Completing the square for a well with exponential walls

(a) A particle on the line has H = −d²/dx² + V with V = (1/4)e^(−2x) − 2e^(−x) + (1/4)e^x (ħ²/2m = 1). E₀ is its lowest energy. Bound E₀ from below by factorizing H, and from above by a trial state.
(b) As in (a), with V = (1/4)e^(−2x) − 2e^(−x) + 2e^x.
(c) As in (a), with V = (1/4)e^(−2x) − 2e^(−x) + 9e^x.

Bounds are rounded outwards (lower ones down, upper ones up). Gaps, and the percentages by which bounds miss, come from the rounded numbers as printed.

(a) Put y = e^(−x) > 0, so that y′ = −y and V = y²/4 − 2y + 1/(4y).

For real W(x), integrating ‖ψ′ + Wψ‖² by parts gives H = A†A + U, with A = d/dx + W and U = V + W′ − W². As A†A ≥ 0, E₀ ≥ inf U, and a number lies under U if the difference can be written with no negative term.

With W = ay, U = (1/4 − a²)y² − (a + 2)y + 1/(4y), and inf U is largest near a = −0.124. For W = −y/5,
  W′ = y/5 and W² = y²/25
  U = 21y²/100 − 9y/5 + 1/(4y)
  y(U + 31/8) = 21y³/100 − 9y²/5 + 31y/8 + 1/4 = (21/100)y(y − 30/7)² + y/56 + 1/4 ≥ 0
so E₀ ≥ −31/8 = −3.875.

With W = by + a, U = (1/4 − b²)y² − (2ab + b + 2)y − a² + 1/(4y), and inf U is largest near a = 1.53 and b = −0.500. For W = 38/25 − y/2,
  W′ = y/2 and W² = y²/4 − 38y/25 + 1444/625
  U = y/50 − 1444/625 + 1/(4y)
  y(U + 2713/1250) = y²/50 − 7y/50 + 1/4 = (1/50)(y − 7/2)² + 1/200 ≥ 0
so E₀ ≥ −2713/1250 = −2.1704.

Upper bound. The mean energy of any trial state is at least E₀. Take ψ = φ = y^(13/8) e^(−21y/40), so that ψ′/φ = 21y/40 − 13/8. Averaging over the normalized φ², ⟨yⁿ⁺¹⟩/⟨yⁿ⟩ = 5(4n + 13)/21, so ⟨1/y⟩ = 7/15, ⟨y⟩ = 65/21 and ⟨y²⟩ = 5525/441. Then
  kinetic = ⟨441y²/1600 − 273y/160 + 169/64⟩ = 221/64 − 169/32 + 169/64 = 13/16
  potential = ⟨y²/4 − 2y + 1/(4y)⟩ = 5525/1764 − 130/21 + 7/60 = −12973/4410
and E₀ ≤ 13/16 − 12973/4410 < −2.1292.

So −2.1704 ≤ E₀ ≤ −2.1292, a gap of 2.3% of the zero-point energy (1.81). Numerically (uncertified) E₀ ≈ −2.13039. On the same scale the lower bounds −3.8750 and −2.1704 miss it by 96% and 2.2%, and the upper by 0.066%. In the numerical state, and for the last W, ⟨A†A⟩ makes up 6% of E₀ + 2713/1250 and ⟨U + 2713/1250⟩ the other 94%.

(b) Put y = e^(−x) > 0, so that y′ = −y and V = y²/4 − 2y + 2/y.

With W = ay, U = (1/4 − a²)y² − (a + 2)y + 2/y, and inf U is largest near a = −0.118. For W = −y/5,
  W′ = y/5 and W² = y²/25
  U = 21y²/100 − 9y/5 + 2/y
  y(U + 7/2) = 21y³/100 − 9y²/5 + 7y/2 + 2 = (y − 9/2)²(21y/100 + 9/100) + 23y/400 + 71/400 ≥ 0
so E₀ ≥ −7/2 = −3.5.

With W = by + a, U = (1/4 − b²)y² − (2ab + b + 2)y − a² + 2/y, and inf U is largest near a = 1.68 and b = −0.500. For W = 5/3 − y/2,
  W′ = y/2 and W² = y²/4 − 5y/3 + 25/9
  U = y/6 − 25/9 + 2/y
  y(U + 13/8) = y²/6 − 83y/72 + 2 = (1/6)(y − 83/24)² + 23/3456 ≥ 0
so E₀ ≥ −13/8 = −1.625.

Upper bound. Take ψ = φ = y^(21/10) e^(−3y/5), so that ψ′/φ = 3y/5 − 21/10. Averaging over the normalized φ², ⟨yⁿ⁺¹⟩/⟨yⁿ⟩ = (5n + 21)/6, so ⟨1/y⟩ = 3/8, ⟨y⟩ = 7/2 and ⟨y²⟩ = 91/6. Then
  kinetic = ⟨9y²/25 − 63y/25 + 441/100⟩ = 273/50 − 441/50 + 441/100 = 21/20
  potential = ⟨y²/4 − 2y + 2/y⟩ = 91/24 − 7 + 3/4 = −59/24
and E₀ ≤ 21/20 − 59/24 = −169/120 < −1.408.

So −1.625 ≤ E₀ ≤ −1.408, a gap of 10% of the zero-point energy (2.09). Numerically (uncertified) E₀ ≈ −1.4197. On the same scale the lower bounds −3.500 and −1.625 miss it by 100% and 9.8%, and the upper by 0.56%. In the numerical state, and for the last W, ⟨A†A⟩ makes up 14% of E₀ + 13/8 and ⟨U + 13/8⟩ the other 86%.

(c) Put y = e^(−x) > 0, so that y′ = −y and V = y²/4 − 2y + 9/y.

With W = ay, U = (1/4 − a²)y² − (a + 2)y + 9/y, and inf U is largest near a = −0.104. For W = −y/5,
  W′ = y/5 and W² = y²/25
  U = 21y²/100 − 9y/5 + 9/y
  y(U + 2) = 21y³/100 − 9y²/5 + 2y + 9 = (y − 5)²(21y/100 + 19/80) + (1/16)(y − 7)² ≥ 0
so E₀ ≥ −2.

With W = by + a, U = (1/4 − b²)y² − (2ab + b + 2)y − a² + 9/y, and inf U is largest near a = 2.04 and b = −0.500. For W = 2 − y/2,
  W′ = y/2 and W² = y²/4 − 2y + 4
  U = y/2 − 4 + 9/y
  y(U − 1/5) = y²/2 − 21y/5 + 9 = (1/2)(y − 21/5)² + 9/50 ≥ 0
so E₀ ≥ 1/5 = 0.2.

Upper bound. Take ψ = φ = y^(13/5) e^(−3y/5), so that ψ′/φ = 3y/5 − 13/5. Averaging over the normalized φ², ⟨yⁿ⁺¹⟩/⟨yⁿ⟩ = (5n + 26)/6, so ⟨1/y⟩ = 2/7, ⟨y⟩ = 13/3 and ⟨y²⟩ = 403/18. Then
  kinetic = ⟨9y²/25 − 78y/25 + 169/25⟩ = 403/50 − 338/25 + 169/25 = 13/10
  potential = ⟨y²/4 − 2y + 9/y⟩ = 403/72 − 26/3 + 18/7 = −251/504
and E₀ ≤ 13/10 − 251/504 = 2021/2520 < 0.802.

So 0.200 ≤ E₀ ≤ 0.802, a gap of 22% of the zero-point energy (2.74). Numerically (uncertified) E₀ ≈ 0.7732. On the same scale the lower bounds −2.000 and 0.200 miss it by 101% and 21%, and the upper by 1.1%. In the numerical state, and for the last W, ⟨A†A⟩ makes up 17% of E₀ − 1/5 and ⟨U − 1/5⟩ the other 83%.